Order of two Bloch levels at k = (0, 1, 0) in a base-centred orthorhombic lattice with space group Cmme

A particle in the infinite continuum has H = −∇² + V, with

V = −3 C₁ + 3 C₂
C₁ = cos x sin y sin z
C₂ = cos x sin y sin 2z

The coordinates are the phases bᵢ·r of the conventional cell's reciprocal basis, so ∇² = ∂x² + 0.75∂y² + 1.25∂z², with energies in units of ħ²b₁²/2m. Reciprocal vectors G = (h, j, l) have integer entries with h + j even, and |G|² = h² + 0.75j² + 1.25l².

At Bloch vector k = (0, 1, 0), sector A is even under (x, y, z) → (−x, y, z), (x + π, −y, z) and (x + π, y, −z). Sector B is even under (−x, y, z) and (x + π, y, −z), and odd under (−x + π, −y, z). Bound their lowest levels, E_A and E_B, and Δ = E_B − E_A.

Bounds are rounded outwards (lower ones down, upper ones up), and each term in a sum's upper bound is rounded up. Percentages, and bounds on Δ for this V, come from the printed numbers.

Term by term V ≥ −(3×1 + 3×1) = −6, and subdividing the cell proves V ≥ v = −5.29.

Sector A has symmetrized waves of kinetic energy 0.75, 2, 4.75, …, of which three are needed.

function | kinetic energy t | mean square
f₁ = cos y | 0.75 | 1/2
f₂ = cos x sin 2y sin z | 5.25 | 1/8
f₃ = cos x sin 2y sin 2z | 9 | 1/8

C₁f₁ = (1/2) f₂
C₂f₁ = (1/2) f₃
Vf₁ = −1.5 f₂ + 1.5 f₃

So f₁ has energy θ = 0.75, and squared couplings (after normalization) w₂ = 1.5²/4 = 0.5625 and w₃ = 1.5²/4 = 0.5625. Orthogonal to f₁, H ≥ t + v ≥ 2 − 5.29 = −3.29. By the Schur complement, any E below −3.29 with Σ w/(t + v − E) ≤ θ − E is a lower bound. At E = −3.3 the sum is 0.5625/3.26 + 0.5625/7.01 ≤ 0.173 + 0.081 = 0.254, and θ − E = 4.05, so E_A ≥ −3.3. Temple's inequality gives nothing from f₁, since −3.29, the bound on the sector's second level, doesn't exceed θ. V averages 0 in f₂, so f₁ + u f₂ has energy (0.75 − 0.75 u + 1.3125 u²)/(1 + 0.25 u²), and u = 0.32 gives E_A ≤ 0.63.

Sector B starts at t = 0.75, 2, 2.25, …, of which five are needed.

function | t | mean square
g₁ = sin y | 0.75 | 1/2
g₂ = cos x sin z | 2.25 | 1/4
g₃ = cos x cos 2y sin z | 5.25 | 1/8
g₄ = cos x sin 2z | 6 | 1/4
g₅ = cos x cos 2y sin 2z | 9 | 1/8

C₁g₁ = (1/2) g₂ − (1/2) g₃
C₂g₁ = (1/2) g₄ − (1/2) g₅
Vg₁ = −1.5 g₂ + 1.5 g₃ + 1.5 g₄ − 1.5 g₅

Here θ = 0.75, and w₂ = 1.5²/2 = 1.125, w₃ = 1.5²/4 = 0.5625, w₄ = 1.5²/2 = 1.125 and w₅ = 1.5²/4 = 0.5625. E must stay below 2 − 5.29 = −3.29. At E = −3.36 the sum is 1.125/0.32 + 0.5625/3.32 + 1.125/4.07 + 0.5625/7.07 ≤ 3.516 + 0.170 + 0.277 + 0.080 = 4.043, and θ − E = 4.11, so E_B ≥ −3.36. Temple fails, as −3.29 ≤ θ. V averages 0 in g₂, so g₁ + u g₂ has energy (0.75 − 1.5 u + 1.125 u²)/(1 + 0.5 u²), and u = 0.73 gives E_B ≤ 0.21.

So far −3.99 ≤ Δ ≤ 3.51, which leaves the order open. Now let P project on a sector's n functions of least kinetic energy, listed above or not. Ritz's upper bound ignores the rest. Schur's lower bound keeps the couplings to them, but lowers V to −5.29 among them. Aronszajn's lowers W = V + 5.29 ≥ 0 to WP(PWP)⁻¹PW, and also bounds the second level, which Temple's inequality needs.

sector | n | Ritz (upper) | Schur | Aronszajn | Temple | (upper − best lower)/splitting | time
A | 1 | 0.75 | −3.30 | −3.30 | no bound | 425% | 5 ms
A | 3 | 0.75 | −0.68 | −0.50 | no bound | 131% | 4 ms
A | 7 | 0.62 | 0.38 | 0.41 | 0.00 | 22% | 5 ms
A | 16 | 0.5263 | 0.5203 | 0.5206 | 0.4721 | 0.60% | 6 ms
A | 37 | 0.52237 | 0.52199 | 0.52199 | 0.51627 | 0.040% | 7 ms
A | 83 | 0.5220618 | 0.5220579 | 0.5220579 | 0.5219486 | 0.00041% | 19 ms
B | 1 | 0.75 | −3.36 | −3.30 | no bound | 425% | 4 ms
B | 3 | 0.14 | −1.35 | −1.08 | no bound | 128% | 3 ms
B | 8 | −0.27 | −0.56 | −0.52 | −1.12 | 26% | 6 ms
B | 18 | −0.405 | −0.439 | −0.437 | −0.604 | 3.4% | 5 ms
B | 40 | −0.4281 | −0.4306 | −0.4305 | −0.4531 | 0.25% | 8 ms
B | 88 | −0.430081 | −0.430101 | −0.430100 | −0.430463 | 0.0020% | 18 ms

Hence −0.9521618 ≤ Δ ≤ −0.9521389, and B is lower. Among all the levels at this k (uncertified), E_A is band 3 and E_B is band 1.

First-order perturbation theory gives Δ = 0, missing the splitting. Second order gives 0.75 − 0.5625/4.5 − 0.5625/8.25 ≈ 0.557 for A, which is provably too high, by about 3.7% of |Δ|. For B it gives 0.75 − 1.125/1.5 − 0.5625/4.5 − 1.125/5.25 − 0.5625/8.25 ≈ −0.407, which is provably too high, by about 2.4% of |Δ|.

By Hellmann–Feynman, ⟨C⟩ is a level's slope in that term's amplitude. Every term has mean 0 in f₁ and g₁. The means in the converged states are uncertified, and the last column is proved.

term | mean in state A | in state B | Δ without the term
C₁ | 0.11 | 0.45 | [−0.213, −0.212]
C₂ | −0.07 | −0.29 | [−0.588, −0.587]